Casimir bounds for Fe₆Gd as a strip of 5 edge-sharing triangles

Sites 1, 2, 3, 5, 6, 7 are Fe³⁺ (s = 5/2); site 4 is Gd³⁺ (s = 7/2). H = Σ J Sᵢ·Sⱼ over 11 bonds (model values, cm⁻¹):
J = 50 on 1–2, 2–3, 5–6, 6–7
J = 40 on 1–3, 3–5, 5–7
J = 1 on 3–4, 4–5
J = −1 on 2–4, 4–6
Bound E₀, the lowest of its 373,248 energies, by splitting H into solvable pieces.

Bounds are rounded outwards (lower ones down, upper ones up). Gaps, the slack and its shares come from the printed numbers.

If H is a sum of pieces, E₀ is at least the sum of their lowest eigenvalues. S(A) sums the spins on the sites A, so S(A)² = Σ s(s+1) + 2Σ Sᵢ·Sⱼ. Two such spins of sizes a and b, coupled to c (written a ⊗ b → c), have S(A)·S(B) = [c(c+1) − a(a+1) − b(b+1)]/2. Images are under (1 7)(2 6)(3 5).

Minimizing each bond, E₀ ≥ −4×50×(5/2)×(5/2 + 1) − 3×40×(5/2)×(5/2 + 1) − 2×(5/2)×(7/2) − 2×(5/2)×(7/2 + 1) = −2840. That would need S₃·S(1,2,4,5) = −3×8.75 − 11.25 = −37.5, below its minimum −30.

A star is a site with some of its neighbours. A linear program shares the couplings among stars:
  S₃·S(1,2,4,5) ≥ −(5/2)×(11 + 1) = −30; likewise S₅·S(3,4,6,7)
  19 S₃·S(1,2,5) ≥ −19×(5/2)×(15/2 + 1) = −403.75; likewise S₅·S(3,6,7)
  20 S₁·S(2,3) ≥ −20×(5/2)×(5 + 1) = −300; likewise S₇·S(5,6)
  30 S₂·S(1,3) ≥ −30×(5/2)×(5 + 1) = −450; likewise S₆·S(5,7)
  −S₂·S₄ ≥ −(5/2)×(7/2) = −8.75; likewise S₄·S₆
Pairs in several pieces get their full J: 30 + 20 = 50 on 1–2; 20 + 19 + 1 = 40 on 1–3; 30 + 19 + 1 = 50 on 2–3; 2×19 + 2×1 = 40 on 3–5 (and pairs equivalent by symmetry). So E₀ ≥ −2×30 − 2×403.75 − 2×300 − 2×450 − 2×8.75 = −2385. No weights do better: ⟨Sᵢ·Sⱼ⟩ = −8.75 on 1–2, 3–4, 3–5, 4–5, 6–7; −6.25 on 1–3, 2–3, 5–6, 5–7; 8.75 on 2–4, 4–6 obeys all such inequalities at this energy. But it makes S(3,4,5)² = 33.25 + 2×(−3×8.75) = −19.25, below its minimum 0.75.

Adding triangles:
  20 S(1,2,3)² ≥ 20×(1/2)×(3/2) = 15; likewise S(5,6,7)²
  10 S₂·S(1,3) ≥ −10×(5/2)×(5 + 1) = −150; likewise S₆·S(5,7)
  0.5 S(3,4,5)² ≥ 0.5×(1/2)×(3/2) = 0.375
  −S₂·S₄ ≥ −(5/2)×(7/2) = −8.75; likewise S₄·S₆
  39 S₃·S₅ ≥ −39×(5/2)×(5/2 + 1) = −341.25
Pairs in several pieces get their full J: 40 + 10 = 50 on 1–2, 2–3; 39 + 1 = 40 on 3–5 (and pairs equivalent by symmetry). Subtract the squares' s(s+1) terms, 121×8.75 + 0.5×15.75 = 1066.625. So E₀ ≥ 2×15 − 2×150 + 0.375 − 2×8.75 − 341.25 − 1066.625 = −1695. Bicliques such as S(1,4)·S(2,3) gain nothing.

S(A)², S(B)² and S(A)·S(B) commute, so mixed pieces are solvable too, bonded or not:
  −0.5 S(2,6)·S(3,4,5) + 0.5 S(3,4,5)² is least at 5 ⊗ 5/2 → 15/2: −0.5×12.5 + 0.5×8.75 = −1.875
  0.5 S(1,5)·S(2,3) + 0.5 S(2,3)² is least at 5 ⊗ 3 → 2: 0.5×(−18) + 0.5×12 = −3 [2 images]
  19 S₃·S(1,2,5) + 4.5 S(1,2,5)² is least at 5/2 ⊗ 9/2 → 2: 19×(−13.75) + 4.5×24.75 = −149.875 [2 images]
  30.5 S₂·S(1,3) + 10.25 S(1,3)² is least at 5/2 ⊗ 3 → 1/2: 30.5×(−10) + 10.25×12 = −182 [2 images]
  −9 S₃·S(6,7) + 5 S(6,7)² is least at 5/2 ⊗ 2 → 9/2: −9×5 + 5×6 = −15 [2 images]
  −0.5 S₄·S(2,6) ≥ −0.5×(7/2)×5 = −8.75
Pairs in several pieces get their full J: 30.5 + 10 + 9 + 0.5 = 50 on 1–2; 20.5 + 19 + 0.5 = 40 on 1–3; 9 − 9 = 0 on 1–5; 30.5 + 19 + 1 − 0.5 = 50 on 2–3; −2×0.5 = −1 on 2–4; 9 + 0.5 − 0.5 − 9 = 0 on 2–5; 2×19 + 1 + 2×0.5 = 40 on 3–5 (and pairs equivalent by symmetry). Subtract the squares' s(s+1) terms, 91×8.75 + 0.5×15.75 = 804.125. So E₀ ≥ −1.875 − 2×3 − 2×149.875 − 2×182 − 2×15 − 8.75 − 804.125 = −1514.5.

Any state's mean energy bounds E₀ from above. A collinear state with 2, 5, 7 down frustrates 1–3, 2–4, 3–4, 5–7 and gives −4×312.5 − 250 − 2×8.75 + 2×8.75 + 2×250 = −1000. In a coupled state Sᵢ acts as gᵢS(A) (projection theorem), with g = 1 at first. Joining A to B adds the energy K times the product S(A)·S(B), where K = Σ J gᵢgⱼ over the bonds between them:
  S₁ with S₂, 5/2 ⊗ 5/2 → 2: product (6 − 8.75 − 8.75)/2 = −5.75, K = 50, energy −287.5; g scales by 1/2 and 1/2.
  S₆ with S₇, 5/2 ⊗ 5/2 → 2: product (6 − 8.75 − 8.75)/2 = −5.75, K = 50, energy −287.5; g scales by 1/2 and 1/2.
  S(1,2) with S₅, 2 ⊗ 5/2 → 9/2: product (24.75 − 6 − 8.75)/2 = 5, K = 0, energy 0; g scales by (6 + 5)/24.75 = 4/9 and 5/9.
  S(1,2,5) with S(6,7), 9/2 ⊗ 2 → 5/2: product (8.75 − 24.75 − 6)/2 = −11, K = 50×(1/2)×(5/9) + 40×(1/2)×(5/9) = 25, energy −275; g scales by (24.75 − 11)/8.75 = 11/7 and −4/7.
  S(1,2,5,6,7) with S₃, 5/2 ⊗ 5/2 → 0: product (0 − 8.75 − 8.75)/2 = −8.75, K = 40×(22/63) + 50×(22/63) + 40×(55/63) = 4180/63, energy −5225/9.
So E₀ ≤ −2×287.5 − 275 − 5225/9 = −12875/9, with S = 7/2 carried by S₄.

method | certified E₀ | relative gap to −1452.9
11 bonds | ≥ −2840.0 | 95.5%
+ 43 stars | ≥ −2385.0 | 64%
+ 5 triangles | ≥ −1695.0 | 17%
+ 4 bicliques | ≥ −1695.0 | 17%
10 pieces as above | ≥ −1514.5 | 4.2%
best mixed pieces found (0.1 s) | ≥ −1511.6 | 4.0%
SDP, ⟨O†O⟩ ≥ 0 for O linear in the spins (12 moments, <0.1 s) | ≥ −1615.9 | 11%
SDP, O quadratic (135 moments, <0.1 s) | ≥ −1464.4 | 0.79%
collinear | ≤ −1000.0 | 31%
coupled | ≤ −1430.5 | 1.5%
matrix-product state (80 multiplets kept, S = 7/2, 1 s) | ≤ −1452.9 | 0

Uncertified ⟨Sᵢ·Sⱼ⟩, averaged over images, in the matrix-product state (coupled state in brackets): −5.76 (−5.75) on 1–2, −2.41 (−3.06) on 1–3, −4.01 (−3.06) on 2–3, 1.35 (0.00) on 2–4, −0.16 (0.00) on 3–4, −7.00 (−7.64) on 3–5. The last split's slack, −1452.9 + 1514.5 = 61.6, divides among its pieces by how far their means in that state (from unrounded correlations) exceed their minima:
piece | mean | minimum | share with images
30.5 S₂·S(1,3) + 10.25 S(1,3)² | −168 | −182 | 45%
−0.5 S(2,6)·S(3,4,5) + 0.5 S(3,4,5)² | 9 | −1.875 | 18%
−0.5 S₄·S(2,6) | −1.3 | −8.75 | 12%
19 S₃·S(1,2,5) + 4.5 S(1,2,5)² | −146.7 | −149.875 | 10%
−9 S₃·S(6,7) + 5 S(6,7)² | −12.2 | −15 | 9%
0.5 S(1,5)·S(2,3) + 0.5 S(2,3)² | −1.4 | −3 | 5%
Rounding makes the shares total 99%.